Seven strictly correlated electrons in a super-Gaussian cloud

In continuous three-dimensional space, seven electrons have a density ρ ∝ exp(−r³). Pairs at distance d repel with w = 1/d. V is the least mean repulsion of any plan, a joint distribution of the 7 positions with density ρ.

Bounds on V are rounded outwards (lower ones down, upper ones up), and percentages come from the printed numbers unless stated otherwise.

A first bound uses only ∫r²ρ ≈ 7·0.903 ≈ 6.32. As Σ_{i<j} d² = 7Σ|r_i|² − |Σr_i|², the mean d² of the 21 pairs is at most (1/3)·6.32 ≈ 2.11, and since w is falling and convex in d², V is at least 21 times w at that d²: V ≥ 14.4.

Upper bounds. The mean number N(r) within r is 1, 2, … at r = 0.536, 0.696, 0.824, 0.946, 1.08, 1.25. Cut ρ into 1400 thin shells of equal weight, deal them into 200 equally likely configurations, optimize each one's angles and rotate it at random. Placing electrons at N(r) = t, 1 + t, 2 + t, … for 0 < t < 1 gives V ≤ 16.2487, the zigzag t, 2 − t, 2 + t, 4 − t, 4 + t, … gives 16.1885, and annealing the deal gives 16.1756 (3 s).

Lower bounds. Suppose w ≥ g = u(r) + u(r′) + Σ_{l≤L} K_l(r, r′) P_l(cos θ) at all radii and mutual angles θ, where each kernel K_l is positive semidefinite. Summed over all pairs and self-pairs, its term is a sum of squared multipole moments, which average at least those of ρ (zero for l > 0). So V ≥ 6∫ρu + ½∬ρρK₀ − ½Σ∫ρK_l(r, r). A semidefinite program finds g in 18 radial splines, and interval arithmetic checks it everywhere, lowering it slightly where needed. Gaps to the best plan are relative to its repulsion:
L | unknowns | V ≥ | gap | time | g at r = r′ = 0.88
0 | 171 | 12.4786 | 23% | 4 s | 0.568
1 | 342 | 15.7727 | 2.5% | 5 s | 0.797 + 0.319 cos θ
2 | 513 | 16.1507 | 0.15% | 5 s | 0.862 + 0.410 cos θ + 0.116 P₂
3 | 684 | 16.1628 | 0.079% | 7 s | 0.883 + 0.447 cos θ + 0.159 P₂ + 0.027 P₃
4 | 855 | no gain | 0.079% | 12 s | 0.883 + 0.447 cos θ + 0.159 P₂ + 0.027 P₃
Terms of g under 0.0005 in size are left out.

So 16.1628 ≤ V ≤ 16.1756. What follows is uncertified. In the best plan, multipole fluctuations account for 28% of the unrounded gap (l = 1), 4% (l = 2) and 13% (l = 3). The rest is any other l, w − g on the plan's pairs, and discretization.

The bound's derivative approximates the Kantorovich potential v = δV/δρ; a trap −v would balance the repulsion. The last three columns are averages over the best plan, for an electron at r and for the count within r:
r | N(r) | ρ | v − v(1.5) | r² × outward force | distance to nearest neighbour | count's variance
0.31 | 0.21 | 1.6 | 3.05 | 0.17 | 0.97 | 0.16
0.45 | 0.61 | 1.5 | 2.75 | 0.48 | 0.99 | 0.24
0.58 | 1.24 | 1.4 | 2.41 | 1.00 | 0.93 | 0.18
0.68 | 1.89 | 1.2 | 2.11 | 1.40 | 0.95 | 0.51
0.77 | 2.57 | 1.1 | 1.84 | 1.77 | 0.97 | 0.49
0.85 | 3.21 | 0.90 | 1.61 | 2.11 | 1.0 | 0.32
0.92 | 3.79 | 0.77 | 1.40 | 2.41 | 1.1 | 0.28
1 | 4.42 | 0.61 | 1.18 | 2.75 | 1.1 | 0.31
1.1 | 5.15 | 0.44 | 0.908 | 3.16 | 1.1 | 0.18
1.2 | 5.76 | 0.30 | 0.655 | 3.53 | 1.1 | 0.42
1.3 | 6.22 | 0.19 | 0.420 | 3.86 | 1.1 | 0.28
1.5 | 6.76 | 0.057 | 0 | 4.38 | 1.3 | 0.18

How closely the rounded series for g follow w at r = r′ = 0.88:
θ | w | L = 1 | L = 2 | L = 4
15° | 4.353 | 1.105 | 1.362 | 1.480
30° | 2.195 | 1.073 | 1.290 | 1.378
45° | 1.485 | 1.023 | 1.181 | 1.234
60° | 1.136 | 0.957 | 1.053 | 1.075
75° | 0.933 | 0.880 | 0.922 | 0.926
90° | 0.804 | 0.797 | 0.804 | 0.804
105° | 0.716 | 0.714 | 0.710 | 0.713
120° | 0.656 | 0.638 | 0.643 | 0.651
150° | 0.588 | 0.521 | 0.579 | 0.586
180° | 0.568 | 0.478 | 0.568 | 0.568

Each program's dual is a relaxed pair distribution. In any plan 7 + 2⟨Σ_{i<j} P_l(cos θ)⟩ is a mean square, but these distributions need to keep it nonnegative only for l ≤ L:
l | L = 1 | L = 2 | L = 4 | plan
1 | 0.1 | 0.2 | 0.3 | 0.3
2 | −11 | 0.3 | 0.4 | 0.4
3 | 16 | −4 | 0.6 | 0.7
4 | 17 | 25 | 21 | 18
5 | −1.6 | 0.4 | 1.4 | 4
6 | 2.3 | 9 | 10 | 6

Some of the plan's configurations, as radii and angles from the outermost, with their repulsion before rounding:
1.2 at 0°, 1.2 at 103°, 0.98 at 92°, 0.96 at 92°, 0.78 at 84°, 0.77 at 173°, 0.25 at 50°: repulsion 16.3
1.3 at 0°, 1.2 at 112°, 0.98 at 94°, 0.94 at 91°, 0.72 at 79°, 0.68 at 169°, 0.35 at 52°: repulsion 16.2
1.3 at 0°, 1.3 at 119°, 0.98 at 94°, 0.92 at 90°, 0.66 at 74°, 0.65 at 166°, 0.42 at 59°: repulsion 16.2
1.5 at 0°, 1.1 at 113°, 1.1 at 110°, 0.78 at 78°, 0.76 at 76°, 0.57 at 163°, 0.47 at 51°: repulsion 16.1
1.6 at 0°, 1.1 at 132°, 0.94 at 93°, 0.92 at 91°, 0.72 at 151°, 0.55 at 60°, 0.52 at 60°: repulsion 16.1